Is there a complete gap above band 6 of a tetragonal lattice with space group P4₂?

An atom in the infinite continuum has H = −∇² + V with

V = −0.6 (cos x + cos y) − 0.6 (cos x cos z − cos y cos z) − 0.6 (cos x sin z − cos y sin z) + sin x sin y cos z.

The coordinates are the phases bᵢ·r of the cell's reciprocal basis, so ∇² = ∂x² + ∂y² + 0.75∂z², with energies in units of ħ²b₁²/2m. Reciprocal vectors G = (h, j, l) have integer entries, and |G|² = h² + j² + 0.75l². Bound Δ = min E₇(k) − max E₆(k), over the whole Brillouin zone of the primitive cell.

Bounds are rounded outwards (lower ones down, upper ones up), and squared distances are rounded up. Percentages and bounds on Δ come from the printed numbers, unless marked “before rounding” or “by slope”.

Term by term V ≥ −(0.6×2 + 0.6×2 + 0.6×2 + 1×1) = −4.6, and subdividing the cell proves V ≥ v = −1.73.

Symmetry and time reversal leave 1/8 of the zone, a polyhedron with corners Γ = (0, 0, 0), Z = (0, 0, 1/2), M = (1/2, 1/2, 0), M′ = (1/2, −1/2, 0), A = (1/2, 1/2, 1/2) and A′ = (1/2, −1/2, 1/2), where |k|² ≤ 11/16. Plane waves up to a cutoff give upper bounds. On the rest H(k) ≥ d(G) = (|G| − |k|max)² − 1.73. If every d exceeds 1.2, subtracting Σ V|G⟩⟨G|V/(d − 1.2) over them (Schur) gives a lower matrix, whose levels below 1.2 are lower bounds at every k. Where a coarse search puts the edges, the two matrices give:

G² up to | waves | least d | E₆ at (1/4, 1/4, 0) | E₇ at Γ
3 | 29 | (√4 − 0.829)² − 1.73 ≈ −0.4 | ≤ 1.078, no lower bound | ≤ 0.937, no lower bound
5.75 | 81 | (√6.75 − 0.829)² − 1.73 ≈ 1.4 | [0.882, 0.961] | [0.848, 0.913]
9.75 | 147 | (√10 − 0.829)² − 1.73 ≈ 3.7 | [0.9499, 0.9533] | [0.9045, 0.9066]
14.75 | 277 | (√15.75 − 0.829)² − 1.73 ≈ 8.1 | [0.952015, 0.952064] | [0.905875, 0.905898]

With 277 waves, the symmetry points and corners show that Δ ≤ 0.906 − 0.931 = −0.025:

k | levels for V = 0 | lower bands, roughly | E₆ | E₇
Γ | 0, 3/4 (×2), 1 (×4) | −0.48, 0.01, 0.36, 0.55, 0.55 | [0.660, 0.661] | [0.905, 0.906]
Z | 3/16 (×2), 19/16 (×8) | −0.31, −0.31, 0.54, 0.63, 0.63 | [0.646, 0.647] | [0.966, 0.967]
X = (1/2, 0, 0) | 1/4 (×2), 1 (×4), 5/4 (×4) | −0.39, −0.06, 0.21, 0.43, 0.56 | [0.832, 0.833] | [0.944, 0.945]
R = (1/2, 0, 1/2) | 7/16 (×4), 23/16 (×8) | −0.28, −0.11, −0.03, 0.52, 0.68 | [0.779, 0.780] | [1.107, 1.109]
M | 1/2 (×4), 5/4 (×8) | −0.26, −0.03, −0.03, 0.39, 0.52 | [0.931, 0.932] | [0.976, 0.977]
A | 11/16 (×8) | −0.08, −0.08, −0.04, 0.03, 0.65 | [0.924, 0.926] | [0.996, 0.997]

In between, use that H(k) − |k|² is affine in k. Cut the domain into eight cells and freeze the six lowest states of each centre. Their top Ritz value is at least E₆ and convex in k, so the corners prove E₆ ≤ 1.562:

corners (worst 6 cells) | top Ritz value there
Γ, Z, A, (1/2, 0, 1/2) | 1.335, 0.955, 1.562, 1.054
Γ, Z, (1/2, 0, 1/2), A′ | 1.335, 0.962, 1.108, 1.558
Γ, (1/2, 0, 1/4), (1/2, 0, 1/2), A′ | 1.427, 0.893, 1.046, 1.507
Γ, (1/2, 0, 1/4), A, (1/2, 0, 1/2) | 1.450, 0.875, 1.496, 1.036
Γ, M, A, (1/2, 0, 1/4) | 1.446, 1.072, 1.359, 0.932
Γ, (1/2, 0, 1/4), M′, A′ | 1.412, 0.959, 1.075, 1.366

For E₇, cut the domain afresh, and in each cell add to the lower matrix a large multiple of the projector on the centre's six lowest states. That has rank six, so the least eigenvalue μ is still at most E₇. For any point c, μ − |k − c|² is concave in k, so its least value at the corners bounds the whole cell. With rounded entries this gives E₇ ≥ 0.497:

corners (worst 6 cells) | μ there | c | squared distance to c | least difference
Γ, (1/2, 0, 1/4), (1/2, 0, 1/2), A′ | 0.619, 0.859, 0.886, 0.745 | (0.2, −0.2, 0.2) | 0.110, 0.132, 0.198, 0.248 | 0.497
Γ, (1/2, 0, 1/4), A, (1/2, 0, 1/2) | 0.622, 0.870, 0.770, 0.905 | (0.2, 0.2, 0.2) | 0.110, 0.132, 0.248, 0.198 | 0.512
Γ, Z, (1/2, 0, 1/2), A′ | 0.637, 0.733, 0.899, 0.765 | (0.2, −0.2, 0.2) | 0.110, 0.148, 0.198, 0.248 | 0.517
Γ, M, A, (1/2, 0, 1/4) | 0.633, 0.850, 0.799, 0.774 | (0.19, 0.19, 0.19) | 0.100, 0.220, 0.265, 0.135 | 0.533
Γ, (1/2, 0, 1/4), M′, A′ | 0.647, 0.766, 0.853, 0.788 | (0.2, −0.2, 0.2) | 0.110, 0.132, 0.210, 0.248 | 0.537
Γ, Z, A, (1/2, 0, 1/2) | 0.655, 0.733, 0.802, 0.912 | (0.2, 0.2, 0.2) | 0.110, 0.148, 0.248, 0.198 | 0.545

Conversely, E₆ ≥ 0.98077 at (15/32, −11/64, 1/2) and E₇ ≤ 0.86309 at about (0.500, 0, 0.153), both found by the bisection below, so Δ ≤ −0.11768. The slack is the distance to that, as a share of its size. Now bisect the worst cell repeatedly, each half keeping its parent's bound if that is better. Here the corner values and distances aren't rounded. For comparison, the last column uses only that √(E + 1.73) has slope at most 1 in k, with at least as many cells.

cells | max E₆ ≤ | min E₇ ≥ | Δ ≥ | slack | time | Δ ≥, by slope
3 + 3 | 1.974 | 0.191 | −1.783 | 1415% | 0.6 s | −4.178
8 + 8 | 1.562 | 0.504 | −1.058 | 799% | 2.0 s | −2.994
40 + 40 | 1.121 | 0.733 | −0.388 | 230% | 11 s | −1.783
200 + 200 | 1.005 | 0.858 | −0.147 | 25% | 52 s | −0.936
800 + 800 | 0.98110 | 0.86302 | −0.11808 | 0.34% | 210 s | −0.556

So −0.11808 ≤ Δ ≤ −0.11768, and the bands overlap. Before rounding, the cutoff's uncertainty in the two levels behind the upper bound makes up 51% of this interval. Discarding the cells whose bounds rule them out puts the minimum within 0.19 of (0.5, 0, 0.153), up to symmetry. The symmetry points and corners alone overestimate Δ by at least 0.905 − 0.932 + 0.1176 = 0.0906.

The same proof at other depths gives:

V scaled by | max E₆ | min E₇ | Δ
0.5 | [1.236, 1.288] | [0.887, 0.888] | [−0.401, −0.348]
1 | [0.98077, 0.98110] | [0.86302, 0.86309] | [−0.11808, −0.11768]
1.5 | [0.743, 0.745] | [0.528, 0.532] | [−0.217, −0.211]
2 | [0.295, 0.299] | [0.073, 0.075] | [−0.226, −0.220]